Weighted clusters for the spin-1/2 Heisenberg model on an eight-coordinated tetragonal net, J = (1, 0.8)

Spins 1/2 sit on an infinite eight-coordinated tetragonal net. Its 3D cell has four sites (A1 to A4), and A3(0,1,1) is A3 shifted by (0,1,1) cells. Each cell's 16 bonds form two symmetry classes:
class 1, J₁ = 1: A1–A3, A1–A3(0,1,1), A1–A4(1,0,0), A1–A4(0,0,1), A2–A3, A2–A3(−1,0,0), A2–A4, A2–A4(0,−1,0) (making a connected net)
class 2, J₂ = 0.8: A1–A2, A1–A2(0,0,1), A1–A2(1,1,0), A1–A2(1,1,1), A3–A4, A3–A4(0,0,1), A3–A4(1,−1,0), A3–A4(1,−1,−1) (making sheets)
H = Σ J Sᵢ·Sⱼ counts each bond once, with ħ = 1. Bound the ground-state energy per site, e.

Bounds are rounded outwards (lower ones down, upper ones up). Unless stated otherwise, gaps and percentages come from the printed numbers.

Let c₁, c₂ be the means of ⟨S·S⟩ over each class. Then e = 2c₁ + 1.6 c₂. Adding angular momenta shows 4c₂ ≥ −3/2 on a four-arm star (A1, A2, A2(0,0,1), A2(1,1,0), A2(1,1,1)) and 2c₁ + c₂ ≥ −3/4 on a triangle (A1, A2, A3). Multiplying by 0.15 and 1 and summing gives e ≥ −0.9750.

Any state bounds e from above. These repeat a unit along the given cell vectors, perhaps with commuting or disjoint gates on top, so that interval arithmetic can evaluate them on the infinite lattice.
optimized unit | repeated by | e ≤
twelve unentangled spins | (1,1,0) (1,0,−2) (1,−1,−1) | −0.45 + 10⁻⁶
twelve spins with 48 commuting gates exp(−iθSᶻSᶻ), one a bond, in local axes | (1,1,0) (1,0,−2) (1,−1,−1) | −0.5682
one 16-site and one 8-site cluster | (1,0,1) (1,0,−2) (0,2,1) | −0.5256
one 16-site and one 8-site cluster joined by six 4-site gates | (1,0,1) (1,0,−2) (0,2,1) | −0.5593

For Anderson's cluster bound, spread one cell's total couplings, 8 for c₁ and 6.4 for c₂, over the matching terms in a cluster, to make an operator W. Averaged over its symmetry copies, ⟨W⟩ = 4e in the ground state, so e ≥ λ/4 for its lowest eigenvalue λ. The weights can be tuned, and other terms added with weights that cancel over equivalent places, since neither changes that average. These are six of 50 clusters tried with tuned weights, each the best trade-off of bound and simplicity in its size range, except IV, picked as a weaker contrast:
I, a triangle with two of its 16 neighbours: A1, A2, A3, A4, A4(0,0,1)
II, a triangle with four of its 16 neighbours and one further site: A1, A2, A3, A4, A4(0,0,1), A3(−1,1,1), A4(1,−1,0), A4(1,−1,−1)
III, A1 with its eight neighbours and two further sites: A1, A3, A4(1,0,0), A4(0,0,1), A3(0,1,1), A2(1,0,0), A2(0,1,1), A2, A2(0,0,1), A2(1,1,0), A2(1,1,1)
IV, a class-2 square with eight of its 20 neighbours: A1, A2, A1(0,0,−1), A2(1,1,0), A3, A4, A3(0,1,0), A4(1,0,0), A3(0,0,−1), A4(0,0,1), A3(0,1,1), A4(1,0,−1)
V, A1 with its eight neighbours and four further sites: A1, A3, A4(1,0,0), A4(0,0,1), A3(0,1,1), A2(1,0,0), A2(0,1,1), A2, A2(0,0,1), A2(1,1,0), A2(1,1,1), A1(0,0,1), A1(0,0,−1)
VI, a class-2 square with twelve of its 20 neighbours: A1, A2, A1(0,0,−1), A2(1,1,0), A3, A4, A3(0,1,0), A4(1,0,0), A3(0,0,−1), A4(0,0,1), A3(0,1,1), A4(1,0,−1), A2(0,0,1), A2(0,0,−1), A2(1,1,1), A2(1,1,−1)

The table has certified lower bounds on e, with the number of free weights in brackets. The gap is from a row's best bound to the best trial state's energy, relative to that energy's magnitude, 0.5682.
cluster | sites | bonds by class | equal weights | tuned weights | added pair terms | added four-site terms | gap | seconds
I | 5 | 4+3 | −1.0279 | −0.9159 (2) | none free | none free | 61% | <0.1
II | 8 | 4+7 | −1.1172 | −0.8525 (4) | −0.8178 (7) | −0.8104 (16) | 43% | 0.2
III | 11 | 12+6 | −1.0111 | −0.7297 (3) | −0.7295 (6) | −0.7285 (24) | 28% | 1
IV | 12 | 12+10 | −0.9031 | −0.8320 (4) | −0.8307 (7) | −0.8229 (28) | 45% | 2
V | 13 | 12+10 | −1.0680 | −0.7297 (4) | −0.7158 (10) | not run | 26% | 3
VI | 16 | 16+14 | −0.8784 | −0.7157 (6) | −0.7050 (16) | not run | 24% | 26
On VI, tuned weights close 52% of the gap from −0.8784 and added pair terms 3.4%. The 11 sites of III beat the 12 of IV by 0.0944.

Number the sites of VI from 1 to 16. Each row's terms share its weight evenly.
for | terms | equal weight | mean in a ground state of that W | tuned weight
c₁ | 1–5, 1–8, 3–6, 3–7 | 2 | −0.145 | 2.71
c₁ | 1–10, 1–11, 3–9, 3–12 | 2 | 0.029 | 2.45
c₁ | 2–5, 2–6, 4–7, 4–8 | 2 | −0.111 | 1.7
c₁ | 9–14, 10–13, 11–15, 12–16 | 2 | −0.635 | 1.14
c₂ | 1–2, 1–4, 2–3, 3–4 | 64/35 | −0.354 | 3.23
c₂ | 1–13, 1–15, 3–14, 3–16 | 64/35 | −0.098 | 2.69
c₂ | 5–6, 7–8 | 32/35 | −0.436 | 0.17
c₂ | 5–10, 6–9, 7–12, 8–11 | 64/35 | −0.308 | 0.31
Equal weights let c₁ be −0.635 on 9–14 but 0.029 on the equivalent 1–10. Tuning gives these two terms the weights 0.29 and 0.61, and both means become −0.147 in a mixture of the tuned W's lowest states. For total Sᶻ = 0, 1, 2, 3, 4, W's lowest levels are −2.8637, −2.8626, −2.8626, −2.8507, −2.8173, and no other sector goes below the least of them. With these rounded weights, interval Cholesky factorization proves W ≥ −2.8638, so e ≥ −0.7160. The table's −0.7157 comes from a separate certificate, with the weights tuned to seven decimals.

That optimum still tells apart operators that the lattice makes equivalent. Added terms equalize the sets (a), (b) and (c) in turn, each the best of up to four tried, using five of the ten further free weights.
set | added terms | mean just before its turn | weight
(a) | S·S on 1–6, 1–7, 3–5, 3–8 | 0.151 | −1.2
(a) | S·S on 2–9, 2–10, 4–11, 4–12 | 0.200 | 0.56
(a) | S·S on 5–13, 6–14, 7–16, 8–15 | 0.212 | 0.64
(b) | S·S on 1–3 | 0.039 | −0.04
(b) | S·S on 2–13, 2–14, 4–15, 4–16 | 0.061 | 0.55
(b) | S·S on 5–9, 6–10, 7–11, 8–12 | 0.007 | −0.51
(c) | S·S on 1–9, 1–12, 3–10, 3–11 | −0.135 | 0.15
(c) | S·S on 5–14, 6–13, 7–15, 8–16 | −0.234 | −0.15
The eight earlier weights are now 2.94, 2.96, 1.2, 0.9, 3.08, 2.75, −0.05, 0.62. With this rounding, W ≥ −2.8234, so e ≥ −0.7059, a gain of 0.0101. With unrounded weights, the three steps bring 47%, 34% and 18% of the gain (99% in all, owing to rounding). The table's −0.7050 comes from a separate certificate, with all 16 free weights tuned to seven decimals.

The best lower bound is the table's entry for VI with added pair terms, whose certificate isn't printed. So −0.7050 ≤ e ≤ −0.5682, which is 0.1182 to 0.2550 below the unentangled state's −0.45.
uncertified mean | optimum of cluster VI | best trial state | difference × coefficient in e
c₁ | −0.1483 | −0.1645 | −0.0324
c₂ | −0.2552 | −0.1495 | 0.1691
The last column adds up to 0.1367, which differs from cluster VI's gap of 0.1368 owing to rounding.

Retuning cluster V, without added terms, at other values of J₂ gives these bounds, beside its uncertified means:
J₂ | e ≥ | c₁ | c₂
0.2 | −0.6444 | −0.36 | 0.20
0.4 | −0.6071 | −0.30 | 0.002
0.6 | −0.6427 | −0.23 | −0.16
1 | −0.8477 | −0.11 | −0.32
1.2 | −0.9789 | −0.08 | −0.34
1.6 | −1.2572 | −0.06 | −0.36
Used as a trial state at another J₂, the original ground state has energy e + (2c₂)(J₂ − 0.8), which can't be below that row's bound. Since e ≤ −0.5682, J₂ = 1.6 gives c₂ ≥ (−1.2572 + 0.5682)/1.6 ≥ −0.431 and J₂ = 0.4 gives c₂ ≤ (−0.6071 + 0.5682)/(−0.8) ≤ 0.049.